A quantum Hall bilayer at total filling 2/5 of a Landau level that is 75% n = 1 and 25% n = 0, with Yukawa repulsion

Spin-polarized electrons, half in each of two infinite planes, are confined to a Landau level that is 75% n = 1 and 25% n = 0, at total filling ν = 2/5, with no tunnelling. Lengths are in magnetic lengths ℓ, and energies in e²/ℓ. The pair potential is v(r) = exp(−0.5r)/r, with transform v̂(k) = 2π/√(k² + 0.25). The level's form factor is F = 1 − (3/8)x, with x = k². Between the layers it is v_o = v(√(r² + d²)), for separations d = 0.3, 1 and 2. We bound ε, the least interaction energy per particle less the uniform mean field, in this projected model.

Bounds are rounded outwards: lower ones and their terms down, and upper ones (the trial states' energies) up. Gaps and percentages come from the printed numbers.

A particle has on average aₘ ≥ 0 partners of relative angular momentum m in its own layer, and bₘ ≥ 0 in the other. The guiding centres Rⱼ have three nonnegative structure factors s = ⟨|Σⱼσⱼ exp(ik·Rⱼ)|²⟩/N, averaged over angles. In s₊, σ = 1 and the mean density's peak is removed; in s₋, σ = ±1 by layer; and in sₓ, σ flips the layer. With [f] = ∫s f exp(−x/2) dx, x = k² and Laguerre's Lₘ(x),

aₘ = 2/5 − 2(−1)ᵐ + ([Lₘ]₊ + [Lₘ]₋)/2, bₘ = 2/5 + ([Lₘ]₊ − [Lₘ]₋)/2, [Lₘ]ₓ = (−1)ᵐ(2 − bₘ).

The last relation holds because swapping a pair's labels is, by the statistics, swapping its positions. Likewise aₘ = 0 for even m. With U_± = F²(v̂ ± v̂_o)/(8π), ε = ε₀ + ([U₊]₊ + [U₋]₋)/2, where ε₀ = −½∫(U₊ + U₋) exp(−x/2) dx = −0.25879, rounded down. Since s ≥ 0, any W ≤ U has [W] ≤ [U], and any Y ≥ 0 has [Y] ≥ 0. A certificate is a W whose moment the constraints bound from below. Interval arithmetic proves each inequality for all x > 0.

d = 0.3.
W₊ = 0.0504L₀ + 0.0168L₁ + 0.03375L₂ + 0.00325L₃ = 0.1042 − 0.09405x + 0.0435x²/2 − 0.00325x³/6 ≤ U₊
W₋ = 0.034L₀ + 0.0138L₁ + 0.01645L₂ + 0.00145L₃ = 0.0657 − 0.05105x + 0.0208x²/2 − 0.00145x³/6 ≤ U₋
Y = 0.0001L₀ ≥ 0

x | 0.5 | 1.2 | 2 | 3.1 | 4 | 6.8 | 12.9
U₊ | 0.3375 | 0.1066 | 0.0171 | 0.0057 | 0.0467 | 0.3282 | 1.357
W₊ | 0.0625 | 0.0217 | −0.0012 | 0.0055 | 0.0413 | 0.3001 | 1.348
U₋ | 0.0436 | 0.0190 | 0.0038 | 0.0015 | 0.0140 | 0.1242 | 0.6732
W₋ | 0.0427 | 0.0190 | 0.0033 | 0.0002 | 0.0124 | 0.1235 | 0.6190
Y | 0.0001 | 0.0001 | 0.0001 | 0.0001 | 0.0001 | 0.0001 | 0.0001

So [W₊]₊ + [W₋]₋ − [Y]ₓ = 0.1984 − 0.2084ν + 0.0165b₀ + 0.0306a₁ + 0.003b₁ + 0.0173b₂ + 0.0047a₃ + 0.0018b₃, and ε ≥ −0.25879 + 0.05752 = −0.20127.

d = 1.
W₊ = 0.08305L₀ + 0.03545L₁ + 0.03535L₂ + 0.00565L₃ = 0.1595 − 0.1231x + 0.0523x²/2 − 0.00565x³/6 ≤ U₊
W₋ = 0.07725L₀ + 0.03545L₁ + 0.03335L₂ + 0.00565L₃ = 0.1517 − 0.1191x + 0.0503x²/2 − 0.00565x³/6 ≤ U₋
Y = 0.0001L₀ ≥ 0

x | 0.5 | 1 | 1.5 | 2.4 | 4 | 7.4 | 8.5 | 15
U₊ | 0.2707 | 0.1159 | 0.0458 | 0.0018 | 0.0342 | 0.3027 | 0.4254 | 1.397
W₊ | 0.1044 | 0.0616 | 0.0305 | 0.0017 | 0.0252 | 0.2989 | 0.4242 | 1.019
U₋ | 0.1104 | 0.0588 | 0.0265 | 0.0012 | 0.0265 | 0.2669 | 0.3834 | 1.342
W₋ | 0.0983 | 0.0568 | 0.0265 | −0.0023 | 0.0174 | 0.2660 | 0.3781 | 0.8458
Y | 0.0001 | 0.0001 | 0.0001 | 0.0001 | 0.0001 | 0.0001 | 0.0001 | 0.0001

So [W₊]₊ + [W₋]₋ − [Y]ₓ = 0.2934 − 0.319ν + 0.0059b₀ + 0.0709a₁ + 0.002b₂ + 0.0113a₃, and ε ≥ −0.25879 + 0.08290 = −0.17589.

d = 2.
W₊ = 0.096L₀ + 0.0445L₁ + 0.0385L₂ + 0.0075L₃ = 0.1865 − 0.144x + 0.061x²/2 − 0.0075x³/6 ≤ U₊
W₋ = 0.094L₀ + 0.0445L₁ + 0.0385L₂ + 0.0075L₃ = 0.1845 − 0.144x + 0.061x²/2 − 0.0075x³/6 ≤ U₋

x | 0.5 | 1 | 1.7 | 1.9 | 4 | 7.6 | 10 | 15
U₊ | 0.2243 | 0.0967 | 0.0250 | 0.0148 | 0.0308 | 0.3065 | 0.5915 | 1.370
W₊ | 0.1220 | 0.0718 | 0.0237 | 0.0144 | 0.0185 | 0.3051 | 0.5465 | 0.6703
U₋ | 0.1569 | 0.0780 | 0.0221 | 0.0133 | 0.0298 | 0.3043 | 0.5896 | 1.369
W₋ | 0.1200 | 0.0698 | 0.0217 | 0.0124 | 0.0165 | 0.3031 | 0.5445 | 0.6683

So [W₊]₊ + [W₋]₋ = 0.326 − 0.373ν + 0.002b₀ + 0.089a₁ + 0.015a₃, and ε ≥ −0.25879 + 0.08840 = −0.17039.

Upper bounds come from Hartree–Fock states. In a coherent one every electron is in the layers' even superposition, and in a staggered one each layer has its own shifted copy of the pattern.

State | d = 0.3 | d = 1 | d = 2
coherent uniform occupation | −0.0888 | −0.0715 | −0.0610
coherent stripes | −0.1532 (period 4.3) | −0.1253 (period 4.4) | −0.1055 (period 4.3)
coherent triangular Wigner crystal | −0.1628 | −0.1331 | −0.1123
coherent triangular crystal of 2-particle bubbles | −0.1514 | −0.1245 | −0.1047
coherent triangular crystal of 3-particle bubbles | −0.1286 | −0.1064 | −0.0900
staggered stripes | −0.1477 (period 8.3) | −0.1261 (period 5.5) | −0.1237 (period 5)
staggered triangular Wigner crystal | −0.1540 | −0.1498 | −0.1477
staggered square Wigner crystal | −0.1622 | −0.1519 | −0.1466
staggered square crystal of 2-particle bubbles | −0.1407 | −0.1113 | −0.0908

Optimized lower bounds follow, first from the pair constraints up to a given m, and last with one group of them left out.

Constraints | d = 0.3 | d = 1 | d = 2 | Time
s ≥ 0 alone | −0.2588 | −0.2588 | −0.2588 | –
m ≤ 1 | −0.2583 | −0.2580 | −0.2579 | 0.06 s
m ≤ 3 | −0.2008 | −0.1755 | −0.1697 | 0.1 s
m ≤ 5 | −0.2008 | −0.1721 | −0.1616 | 0.2 s
m ≤ 7 | −0.2005 | −0.1721 | −0.1609 | 0.3 s
m ≤ 11 | −0.1996 | −0.1717 | −0.1608 | 0.3 s
m ≤ 15 | −0.1992 | −0.1714 | −0.1607 | 0.6 s
m ≤ 19 | −0.1992 | −0.1712 | −0.1607 | 0.9 s
m ≤ 19 without the statistics' zeros | −0.1997 | −0.1713 | −0.1608 | –
m ≤ 18 without aₘ ≥ 0 | −0.2167 | −0.2120 | −0.2110 | –
m ≤ 19 without bₘ ≥ 0 | −0.2132 | −0.1744 | −0.1618 | –
m ≤ 19 without sₓ ≥ 0 | −0.1992 | −0.1713 | −0.1607 | –

With gaps relative to the best trial energy:
At d = 0.3, −0.1992 ≤ ε ≤ −0.1628 (22%).
At d = 1, −0.1712 ≤ ε ≤ −0.1519 (13%).
At d = 2, −0.1607 ≤ ε ≤ −0.1477 (8.8%).

The first amplitudes at the relaxations' optima are uncertified, and 0 means under 0.0005.

m | 0 | 1 | 2 | 3 | 4 | 5 | 6 | 7
pseudopotential Vₘ in a layer | 0.343 | 0.198 | 0.163 | 0.0788 | 0.0497 | 0.0344 | 0.0250 | 0.0189
d = 0.3, Vₘ across | 0.273 | 0.170 | 0.129 | 0.0750 | 0.0486 | 0.0338 | 0.0247 | 0.0187
d = 0.3, aₘ | 0 | 0 | 0 | 0 | 0 | 2.01 | 0 | 0
d = 0.3, bₘ | 0 | 0.17 | 0 | 0.13 | 3.45 | 0.68 | 0 | 0
d = 1, Vₘ across | 0.163 | 0.112 | 0.0819 | 0.0569 | 0.0403 | 0.0294 | 0.0221 | 0.0170
d = 1, aₘ | 0 | 0 | 0 | 0 | 0 | 0 | 0 | 3.66
d = 1, bₘ | 0 | 0.32 | 0 | 0.28 | 3.35 | 0.30 | 0 | 0
d = 2, Vₘ across | 0.0805 | 0.0602 | 0.0457 | 0.0347 | 0.0266 | 0.0206 | 0.0162 | 0.0129
d = 2, aₘ | 0 | 0 | 0 | 0 | 0 | 0 | 0 | 1.61
d = 2, bₘ | 0 | 0 | 0.05 | 3.06 | 0.37 | 0 | 0 | 0